Bounds on the charge gap of an acyclic C₉H₁₁ radical in the Pariser–Parr–Pople model

The molecule is C₉H₁₁, with the SMILES [CH2]C(=C)C(=C)C=CC=C. Its nine carbons, numbered in that order, have one π orbital each, and the eight bonds are 1–2–3, 4–5, 6–7–8–9, 2–4 and 4–6. The Hamiltonian is H = −t Σ hᵢⱼ + U Σ nᵢ↑nᵢ↓ + Σ Vᵢⱼ(nᵢ − 1)(nⱼ − 1), where hᵢⱼ = Σσ (c†ᵢσ cⱼσ + h.c.) hops along a bond. Here t = 2.4 eV and U = 8 eV. The geometry is idealized as flat, with bonds of 1.4 Å and 120° angles; 1–2–4–5, 2–4–6–7, 4–6–7–8 and 6–7–8–9 are trans. The last sum has each pair of atoms once. At r Å apart, Vᵢⱼ is the screened form U/(2√(1 + 0.6117r²)) rounded to 0.01 eV, which at the shortest distances gives 2.70 eV at 1.40 Å, 1.87 eV at 2.42 Å and 1.66 eV at 2.80 Å.

E(N) is the lowest energy of this finite lattice model with N π electrons and any spin. We bound Δ = E(10) + E(8) − 2E(9), the model's ionization energy less its electron affinity.

Bounds are rounded outwards (lower ones down, upper ones up). Differences and percentages come from the printed numbers.

The Hückel levels are ±5.002, ±3.772, ±2.400, ±1.036 and 0 eV, so nine free electrons leave an open shell, with one in the orbital at 0 eV. Atom by atom, the frontier orbital is (0.71, 0, −0.71, 0, 0, 0, 0, 0, 0) at 0 eV. The interaction alone is least for occupations such as 111111110, 111111111 and 211111111, with 8, 9 and 10 electrons. The graph is bipartite, so particle–hole symmetry gives E(10) = E(8) + 8 eV.

energy | N = 8 | N = 9 | N = 10 | second difference
free electrons | −24.420 | −24.420 | −24.420 | 0.000
least interaction energy | 0 | 0 | 8 | 8
best determinant found (upper bounds) | −15.397 | −13.657 | −7.397 | 4.520
Lanczos vector (upper bounds) | −16.682 | −15.247 | −8.682 | 5.130

The Lanczos vectors have spins 0, 1/2 and 0. To prove Δ > 0, lower bounds on E(8) and E(10) must add up to more than 2×(−15.247) = −30.494 eV. For each N we minimize ⟨H⟩ over moments for which ⟨A†B⟩ is a positive semidefinite matrix and ⟨A†(Σnᵢ − N)⟩ = 0, and verify the dual solution in interval arithmetic. For N = 9 every multiplet has a member with total Sᶻ = ½, so that is fixed too. Rung 0 draws A and B from 1, cᵢσ, nᵢ, nᵢ↑nᵢ↓, cᵢ↑cᵢ↓ and the spins Sᵢ, and each later rung adds a family, all together with adjoints, spin-rotated images and i ↔ j.

rung | added | most moments | seconds | E(8) ≥ | E(9) ≥ | E(10) ≥ | Δ ≥ | Δ ≤
0 | – | 306 | 0.4 | −24.486 | −24.421 | −16.486 | −10.478 | 23.478
1 | nᵢ↓cᵢ↑ on the 9 atoms | 414 | 0.5 | −19.343 | −16.887 | −11.343 | −0.192 | 8.410
2 | c†ᵢσ cⱼσ′ and cᵢσ cⱼσ′ on the 8 bonds | 901 | 2.6 | −18.227 | −16.003 | −10.227 | 2.040 | 6.642
3 | Sᶻᵢcⱼ↑ + S⁻ᵢcⱼ↓ on the 8 bonds | 1201 | 4.1 | −17.704 | −15.570 | −9.704 | 3.086 | 5.776
4 | nᵢcⱼ↑ on the 8 bonds | 1662 | 12 | −17.618 | −15.515 | −9.618 | 3.258 | 5.666
5 | c†ⱼ↓cᵢ↑cᵢ↓ on the 8 bonds | 2275 | 26 | −17.424 | −15.458 | −9.424 | 3.646 | 5.552

Rung 2 is the first to prove Δ > 0. By the last, nine electrons are favoured over both 8 and 10 for every chemical potential between −15.247 + 17.424 = 2.177 and −9.424 + 15.247 = 5.823 eV. The last brackets on the three energies are 0.742, 0.211 and 0.742 eV wide, which makes that on Δ 1.906 eV wide, or 37% of the trial states' |Δ|.

Rung 5 gives these bounds when it is told less about the sector.

rung 5 with | E(8) ≥ | E(9) ≥ | E(10) ≥ | Δ ≥ | Δ ≤
no condition on Sᶻ | −17.424 | −15.508 | −9.424 | 3.646 | 5.652
only ⟨Σnᵢ⟩ = N | −17.424 | −15.508 | −9.424 | 3.646 | 5.652

These are some of the last rung's uncertified moments, with the trial states' in brackets.

moment | N = 8 | N = 9 | N = 10
⟨n₁⟩ | 0.824 (0.609) | 1.000 (1.000) | 1.176 (1.391)
⟨n₂⟩ | 0.920 (0.863) | 1.000 (1.000) | 1.080 (1.137)
⟨n₃⟩ | 0.822 (0.650) | 1.000 (1.000) | 1.178 (1.350)
⟨n₄⟩ | 0.935 (1.005) | 1.000 (1.000) | 1.065 (0.995)
⟨n₅⟩ | 0.877 (0.931) | 1.000 (1.000) | 1.123 (1.069)
⟨n₆⟩ | 0.912 (1.014) | 1.000 (1.000) | 1.088 (0.986)
⟨n₇⟩ | 0.887 (0.965) | 1.000 (1.000) | 1.113 (1.035)
Σ⟨nᵢ↑nᵢ↓⟩ | 0.907 (1.050) | 1.213 (1.256) | 1.907 (2.050)

For the plain Hubbard model on the same graph, in units of t, rung 5 gives:

model | E(8) | E(9) | E(10) | Δ ≥ | trial Δ | Δ ≤
Hubbard, U = 1t | [−8.516, −8.495] | [−8.264, −8.247] | [−7.516, −7.495] | 0.462 | 0.504 | 0.538
Hubbard, U = 2t | [−7.359, −7.189] | [−6.764, −6.705] | [−5.359, −5.189] | 0.692 | 1.032 | 1.150
Hubbard, U = 4t | [−5.892, −5.567] | [−4.742, −4.602] | [−1.892, −1.567] | 1.420 | 2.070 | 2.350